Moment hierarchy for the spin-1/2 Heisenberg model on a four-coordinated hexagonal net, J = (1, 0.6)

Spins 1/2 sit on an infinite four-coordinated hexagonal net. Its 3D cell has six sites (A1 to A6), and A6(0,−1,−1) is A6 shifted by (0,−1,−1) cells. Each cell's twelve bonds form two symmetry classes:
class 1, J₁ = 1: A1–A3, A1–A6(0,−1,−1), A2–A4(−1,−1,0), A2–A5, A3–A5(1,0,0), A4–A6 (making chains)
class 2, J₂ = 0.6: A1–A2, A1–A2(0,0,−1), A3–A4, A3–A4(0,0,−1), A5–A6, A5–A6(0,0,−1) (making chains)
H = Σ J Sᵢ·Sⱼ counts each bond once, with ħ = 1. Bound the ground-state energy per site, e.

Bounds and proved ranges are rounded outwards (lower ends down, upper ends up), and a tiny safety margin can shift even round values. Gaps and percentages come from the printed numbers.

Let c₁, c₂ be the means of ⟨S·S⟩ over each class. Then e = c₁ + 0.6 c₂. Squares give a first bound. Their four-spin terms cancel by S×S = iS, and an unbonded pair is given its extreme S·S.
Let S be A1's spin, and L₁ the sum over A3, A6(0,−1,−1) and L₂ the sum over A2, A2(0,0,−1). For U = −2.4 S − 0.5 L₁ − 0.3 L₂ + iS×(L₁ + 0.5 L₂) and V = 1.2 + S·(L₁ + 0.5 L₂),
  0 ≤ U†·U + V² = 5.76 + 7.6 S·L₁ + 4.49 S·L₂ + L₁² + 1.05 L₁·L₂ + 0.2775 L₂².
On average S·L₁ = 2c₁, S·L₂ = 2c₂, L₁² ≤ 2, L₁·L₂ ≤ 1 and L₂² ≤ 2, so 15.2 c₁ + 8.98 c₂ ≥ −9.365.
Multiplying by 5/76 gives e ≥ −0.61612 + R, with the remainder R = 0.00922 c₂ (rounded away from zero). Since c₂ ≥ −3/4, R ≥ −0.00692. So e ≥ −0.6231.

Any state bounds e from above. These repeat a unit along the given cell vectors, perhaps with commuting or disjoint gates on top, so that interval arithmetic can evaluate them on the infinite lattice.
optimized unit | repeated by | e ≤
six unentangled spins | (1,0,0) (0,1,0) (0,0,1) | −0.4 + 10⁻⁶
six spins with 12 commuting gates exp(−iθSᶻSᶻ), one a bond, in local axes | (1,0,0) (0,1,0) (0,0,1) | −0.5224
one 12-site cluster | (1,1,−1) (1,0,0) (0,1,1) | −0.4977
one 16-site and one 8-site cluster joined by six 4-site gates | (1,1,−2) (1,0,0) (0,1,2) | −0.5248

The matrix ⟨P†Q⟩ over any list of operators is positive semidefinite in every state. A ground state averaged over symmetries keeps its energy, so entries can be equated under translations and 12 point operations, and many vanish or coincide by spin symmetries and time reversal. Optimizing over the remaining entries, or moments, is a semidefinite program, whose dual certificate is verified in interval arithmetic. The list is centred on A1, with 1 included, and reach is the sum of an operator's sites' distances from the centre, in bonds. For example, with A1, A3, A2 as sites 0 to 2, the matrix's real part, summed over components, includes
P \ Q | S₀ | S₁ | S₂ | iS₀×S₁ | iS₀×S₂
S₀ | 3/4 | c₁ | c₂ | −c₁ | −c₂
S₁ | c₁ | 3/4 | ⟨S₁·S₂⟩ | c₁ | 0
S₂ | c₂ | ⟨S₁·S₂⟩ | 3/4 | 0 | c₂
iS₀×S₁ | −c₁ | c₁ | 0 | 3/8 − (1/2)c₁ | (1/2)⟨S₁·S₂⟩
iS₀×S₂ | −c₂ | 0 | c₂ | (1/2)⟨S₁·S₂⟩ | 3/8 − (1/2)c₂

rung | operators added (how many) | moments | e ≥ | relative gap to −0.5248 | uncertified c₁, c₂ | seconds
1 | Sᵢ to reach 1 (5) | 6 | −1.2001 | 129% | −0.75, −0.75 | <0.1
2 | Sᵢ to reach 3 (43) | 83 | −1.2001 | 129% | −0.75, −0.75 | <0.1
3 | Sᵢ·Sⱼ on bonds to reach 3 (16) | 124 | −0.8001 | 52% | −0.50, −0.50 | <0.1
4 | Sᵢ×Sⱼ on bonds to reach 5 (52) | 464 | −0.5752 | 9.6% | −0.41, −0.28 | 0.2
5 | rank-2 SᵢSⱼ on bonds to reach 3 (16) | 464 | −0.5752 | 9.6% | −0.41, −0.28 | 0.2
6 | products of spins two steps apart to reach 2 (54) | 1067 | −0.5653 | 7.7% | −0.41, −0.26 | 0.7
7 | three-spin products to reach 2 (24) | 1157 | −0.5634 | 7.4% | −0.40, −0.27 | 0.9
8 | Sᵢ to reach 5 (159); Sᵢ·Sⱼ on bonds to reach 5 (52); Sᵢ×Sⱼ on bonds to reach 7 (120); rank-2 SᵢSⱼ on bonds to reach 5 (52); three-spin products to reach 3 (72) | 4479 | −0.5554 | 5.8% | −0.40, −0.26 | 39
Rank 2 is the symmetric traceless part of the tensor product, and pairs two steps apart get all three products. Three-spin products live on connected triples, as Sᵢ(Sⱼ·Sₖ) and Sᵢ·(Sⱼ×Sₖ). The levels of a three-arm star require c₁ + 2c₂ ≥ −1.25, but rungs 1, 2 and 3 have −2.25, −2.25 and −1.50. Rung 4 has −0.97.

Starting from rung 7's −0.5634, each group of operators is either dropped or extended by one shell, and the extensions' gains were used to choose rung 8:
operators | e ≥ if dropped | next reach (how many) | moments | e ≥ if extended
Sᵢ | −0.5824 | 4 (89) | 1665 | −0.5613
Sᵢ·Sⱼ on bonds | −0.5634 | 5 (52) | 1457 | −0.5634
Sᵢ×Sⱼ on bonds | −0.5816 | 7 (120) | 2275 | −0.5591
rank-2 SᵢSⱼ on bonds | −0.5634 | 5 (52) | 1457 | −0.5634
products of spins two steps apart | −0.5673 | not run | – | –
three-spin products | −0.5653 | 3 (72) | 1425 | −0.5607
Dropping Sᵢ costs most, 0.019 or 49% of that rung's gap. Of the extensions that were run, that of Sᵢ×Sⱼ on bonds gains most, 0.0043 or 11% of that rung's gap. Adding Sᵢ·Sⱼ on bonds gained 0.4 at first, but none of that is lost by dropping them now.

Rung 8 raises the −0.6231 worked out above to −0.5554, with a separate certificate that isn't printed. So −0.5554 ≤ e ≤ −0.5248, which is 0.1248 to 0.1554 below the unentangled state's −0.4. Quantum Monte Carlo on 768 sites at temperature 1/40 gives an uncertified −0.5369 ± 0.0001, 60% of the way from the lower bound to the upper. Minimizing and maximizing a mean under rung 7 and e ≤ −0.5248 bounds it too.
symmetry-averaged mean | rung 8, uncertified | best trial state | proved range
c₁ | −0.397 | −0.386 | −0.452 to −0.292
c₂ | −0.264 | −0.231 | −0.387 to −0.122
S·S on A1–A5 (2 steps) | 0.177 | not run | 0.045 to 0.240
S·S on A1–A1(0,0,1) (2 steps) | 0.166 | not run | −0.078 to 0.244
S·S on A1–A6(0,0,−1) (3 steps) | −0.174 | not run | −0.329 to 0.045
S·S on A1–A3(0,0,−1) (3 steps) | −0.166 | not run | −0.343 to 0.082
S·S on A1–A4(0,−1,0) (4 steps) | 0.164 | not run | not run

At other values of J₂, rung 7 and a state with commuting gates, its repeating unit and angles chosen afresh for each row, give these bounds, beside the rung's uncertified means:
J₂ | e ≥ | e ≤ | relative gap | c₁ | c₂ | S·S on A1–A5
0 | −0.4527 | −0.4045 | 12% | −0.45 | 0.00 | 0.00
0.2 | −0.4790 | −0.4349 | 10% | −0.45 | −0.16 | 0.13
0.4 | −0.5153 | −0.4743 | 8.6% | −0.43 | −0.21 | 0.16
0.8 | −0.6216 | −0.5779 | 7.6% | −0.37 | −0.31 | 0.19
1 | −0.6874 | −0.6394 | 7.5% | −0.34 | −0.34 | 0.20
1.4 | −0.8340 | −0.7746 | 7.7% | −0.29 | −0.39 | 0.19